How much charge puts FHe¹⁰⁺'s 1sσ level at −50?

An electron in ℝ³ has H = −½Δ − λ(9/r_A + 2/r_B) in atomic units, with A and B fixed 0.2 apart. 1sσ is the lowest level with axial angular momentum 0. We enclose the coupling λ at which its energy is −50.

Bounds are rounded outwards (lower ones down, upper ones up), and the denominator ⟨P·WP⟩ is rounded down. Gaps come from the printed bounds.

Put ξ = (r_A+r_B)/0.2, η = (r_B−r_A)/0.2 and ψ = e^(−ξ)P(ξ,η). Times 2r_Ar_B, the equation becomes LP = λWP, with W = 2.2ξ + 1.4η ≥ 0.8 and
LP = −(ξ²−1)(P_ξξ − 2P_ξ) − 2ξ(P_ξ − P) − (1−η²)(P_ηη − P) + 2ηP_η.
L is symmetric for the weight e^(−2ξ), under which ξ and η are independent, with ⟨ξ⟩ = 3/2, ⟨ξ²⟩ = 5/2, ⟨η²⟩ = 1/3, ⟨η⁴⟩ = 1/5, ⟨η⁶⟩ = 1/7, ⟨η⁸⟩ = 1/9 and ⟨η¹⁰⟩ = 1/11.

λ is the lowest eigenvalue of this problem, and Temple's bound needs a floor ρ under the second. The values of 1/λ are the eigenvalues of the attraction relative to −½Δ + 50. For one charge Z they are (1/10)Z times 1 (once), 1/2, 1/3, …, from hydrogen's levels at m = 0. By Weyl's inequality, the sum's second is at most A's second plus B's first. So 1/λ₂ ≤ (9/10)(1/2) + (1/5)(1), and ρ = 20/13 will do. Adding the two top ones already gives λ ≥ 10/11.

L acts as
L(1) = 1 + 2ξ − η²,
L(η) = 3η + 2ξη − η³,
L(η²) = −2 + 7η² + 2ξη² − η⁴,
L(η³) = −6η + 13η³ + 2ξη³ − η⁵,
so P = 8 + 6η + 3η² + η³ has LP = 2 + 16ξ + 12η + 12ξη + 13η² + 6ξη² + 7η³ + 2ξη³ − 3η⁴ − η⁵ and WP = 17.6ξ + 11.2η + 13.2ξη + 8.4η² + 6.6ξη² + 4.2η³ + 2.2ξη³ + 1.4η⁴.
Then ⟨P·LP⟩/⟨P·WP⟩ ≈ 378.2413/378.4914, the mean, is between 0.99933 and 0.99934, so λ ≤ 0.99934. The residual f = LP − WP is
2 − 1.6ξ + 0.8η − 1.2ξη + 4.6η² − 0.6ξη² + 2.8η³ − 0.2ξη³ − 4.4η⁴ − η⁵.
Averaged over η, f² is about 8.6830 − 11.461ξ + 3.8537ξ², and its exact coefficients give ⟨f²⟩ ≤ 1.13. The variance is at most ⟨f²/W⟩/⟨P·WP⟩, and W ≥ 0.8 puts that under 1.13/(0.8×378.4914) ≤ 0.00374. Temple's bound, mean − variance/(ρ − mean), is λ ≥ 0.99933 − 0.00374/(20/13 − 0.99934) ≥ 0.9923.

Goerisch's device recovers what W ≥ 0.8 wastes: for any polynomial w, ⟨f²/W⟩ ≤ 2⟨fw⟩ − ⟨Ww²⟩ + ⟨(f−Ww)²⟩/0.8. From 1.42 at w = 0, the best w of degrees (0,1) in ξ and η gives 1.27 (λ ≥ 0.99310), (1,2) gives 0.508 (λ ≥ 0.99684), (1,4) gives 0.390 (λ ≥ 0.99741), (2,6) gives 0.290 (λ ≥ 0.99790) and (4,8) gives 0.266 (λ ≥ 0.99802).

At w = 0, dropping any term but the 8 from 8 + 6η + 3η² + η³ leaves [0.34, 1.09] without 6η, [0.76, 1.02] without 3η² and [0.975, 1.001] without η³.

Lehmann's method maximizes Temple's bound over all P of given degrees in ξ and η, still with ρ = 20/13. The small w has the same degrees as P, and the large w, which the gap refers to, one more in ξ and two more in η. Each row raises whichever degree turns out to help more.
degrees | λ ≥ (small w) | λ ≥ (large w) | λ ≤ | gap/λ | time
(0,0) | 0.356 | 0.862 | 1.112 | 25% | 1 ms
(0,1) | 0.881 | 0.968 | 1.013 | 4.5% | 2 ms
(0,2) | 0.9835 | 0.9943 | 0.9999 | 0.56% | 3 ms
(0,3) | 0.9936 | 0.9976 | 0.9994 | 0.18% | 4 ms
(1,3) | 0.99804 | 0.99859 | 0.99890 | 0.031% | 10 ms
(1,4) | 0.99844 | 0.99874 | 0.99889 | 0.015% | 20 ms
(2,4) | 0.998799 | 0.998843 | 0.998868 | 0.0025% | 40 ms
(3,4) | 0.9988471 | 0.9988589 | 0.9988660 | 0.00071% | 70 ms
(3,5) | 0.9988555 | 0.9988620 | 0.9988658 | 0.00038% | 90 ms

By scaling, charges 9 and 2 at the distance 0.2λ have the energy (−50)/λ². By the virial theorem, distance times energy falls as they part, so FHe¹⁰⁺ at 0.2 has 1sσ below (−50)/0.998866 ≤ −50.05.